Ground-state bootstrap of coupled anharmonic modes

On the whole of ℝ², with ħ = 1, H = ½(p_x² + p_y²) + V and
  V = 2x² − 2y² + 0.25y⁴ + 0.25x²y² − 0.25xy.
Bound the ground energy E₀ on both sides.

Bounds, including derived ones, are rounded outwards (lower ones down, upper ones up). Widths, growth factors and percentages come from the printed numbers, and keep two significant digits.

The ground state is invariant under (x, y) → (−x, −y). The partial derivatives of V are
  V_x = 0.5xy² + 4x − 0.25y
  V_y = 0.5x²y + y³ − 0.25x − 4y
Stationarity, ⟨[H, O]⟩ = 0, gives
  O = xp_x: ⟨p_x²⟩ = 0.5⟨x²y²⟩ + 4⟨x²⟩ − 0.25⟨xy⟩
  O = yp_y: ⟨p_y²⟩ = 0.5⟨x²y²⟩ + ⟨y⁴⟩ − 0.25⟨xy⟩ − 4⟨y²⟩
  O = xp_y − yp_x: 0.5⟨x³y⟩ + 0.5⟨xy³⟩ − 0.25⟨x²⟩ − 8⟨xy⟩ + 0.25⟨y²⟩ = 0
So E₀ = ⟨ε⟩, with ε = 0.75x²y² + 0.75y⁴ + 4x² − 0.5xy − 4y².

Every state has ⟨O†O⟩ ≥ 0, and the ground state also has ⟨O†[H, O]⟩ ≥ 0, as O cannot lower its energy. For O = ∂_x + W, with a polynomial W, these are ⟨P⟩ ≥ 0 and ⟨N⟩ ≥ 0, where
  P = xV_x + W² − W_x, N = ½V_xx − 2WV_x + 0.5|∇W|², and likewise in the other variables.

From below:
  O = ∂_x + 1.9x − 0.1y: P₁ = 0.5x²y² + 7.61x² − 0.63xy + 0.01y² − 1.9
  O = ∂_y − 0.1x + 0.1y: P₂ = 0.5x²y² + y⁴ + 0.01x² − 0.27xy − 3.99y² − 0.1
  ε − 0.5P₁ − 0.5P₂ = 0.25x²y² + 0.25y⁴ + 0.19x² − 0.05xy − 2.01y² + 1
This equals −3.1 + 0.19x² + vᵀGv, where the positive pivots of G's Gaussian elimination show that it is a sum of squares:
  v = (y², xy, 1), G = [0.25, 0, −1.005; 0, 0.25, −0.025; −1.005, −0.025, 4.1], pivots ≈ 0.25, 0.25, 0.057
Hence E₀ ≥ −3.1.

From above:
  O = ∂_x + 2.2x: N₃ = −2.2x²y² − 17.6x² + 1.1xy + 0.25y² + 4.42
  O = ∂_y + 0.6y: N₄ = −0.6x²y² − 1.2y⁴ + 0.25x² + 0.3xy + 6.3y² − 1.82
  −ε − 0.24N₃ − 0.63N₄ = 0.156x²y² + 0.006y⁴ + 0.0665x² + 0.047xy − 0.029y² + 0.0858
This equals 0 + 0.0665x² + vᵀGv:
  v = (y², xy, 1), G = [0.006, 0, −0.0145; 0, 0.156, 0.0235; −0.0145, 0.0235, 0.0858], pivots ≈ 0.0060, 0.16, 0.047
Hence E₀ ≤ 0.

Give weight 1 to x and y and weight 2 to each momentum. Both conditions, for all O up to a total weight, and stationarity, for products of two such O, form a semidefinite program in the moments. Its least and greatest ⟨H⟩ bound E₀, and its duals are checked exactly. The width between the bounds is relative to the zero-point energy, E₀ − min V ≈ 2.54.

constraints | free moments | lower | upper | width | seconds
⟨V⟩ with position moments only | 8 | −4.0209 | none | — | 0.05
weight 2, without ⟨O†[H, O]⟩ ≥ 0 | 7 | −2.99 | none | — | 0.06
weight 2 (8 operators) | 7 | −2.99 | −0.10 | 1.1 | 0.09
weight 3 (16 operators) | 15 | −1.63 | −0.15 | 0.58 | 0.1
weight 4 (30 operators) | 24 | −1.4866 | −1.26 | 0.089 | 0.3
weight 5 (50 operators) | 39 | −1.48213 | −1.468 | 0.0056 | 1
weight 6 (80 operators) | 55 | −1.481328 | −1.4760 | 0.0021 | 4
weight 7 (120 operators) | 79 | −1.48130428 | −1.481261 | 1.7×10⁻⁵ | 21
weight 8 (175 operators) | 104 | −1.48130422 | −1.48130421 | 3.9×10⁻⁹ | 95

Trial states give E₀ ≤ −1.4736 (Hartree product) and E₀ ≤ −1.48130408 (44 oscillator states a variable). The bootstrap's upper bound passes the first at weight 6.

With constraints left out at weight 6, each bound's distance from the opposite end of the best interval, [−1.48130422, −1.48130421], grows by the factor in brackets:

restriction | lower | upper
momenta appear in no product | −1.76 (×12000) | −0.14 (×250)
no product of two momenta | −1.4831 (×75) | −1.35 (×25)
no O above weight 2 mixes variables | −1.4869 (×240) | −1.443 (×7.2)
⟨O†O⟩ only without momenta | −1.481384 (×3.4) | −1.4752 (×1.2)
⟨O†[H, O]⟩ ≥ 0 only to weight 5, stationarity kept | −1.48213 (×35) | −1.468 (×2.5)

The same constraints bound other means. The further columns are uncertified.

mean of | certified at weight 6 | a loose optimum at weight 2, without ⟨O†[H, O]⟩ ≥ 0 | Hartree product state
x² | [0.21562, 0.21584] | 0.26 | 0.21
y² | [3.469, 3.495] | 4.02 | 3.49
xy | [0.1426, 0.1439] | 0.16 | 0.14
x⁴ | [0.13971, 0.14000] | not fixed | 0.14
p_x² | [1.1945, 1.1960] | 1.00 | 1.20

The covariance of x and y is in [0.1426, 0.1439], so they are correlated. A Gaussian with variances 0.21 and 0.19, centred at (−0.08, −1.8), gives E₀ ≤ −1.4496, above the best upper bound by 1.2% of the zero-point energy. The harmonic approximation min V + ½Σω, with min V ≈ −4.021 and ω ≈ 2.45, 2.83, gives −1.381, which is provably too high.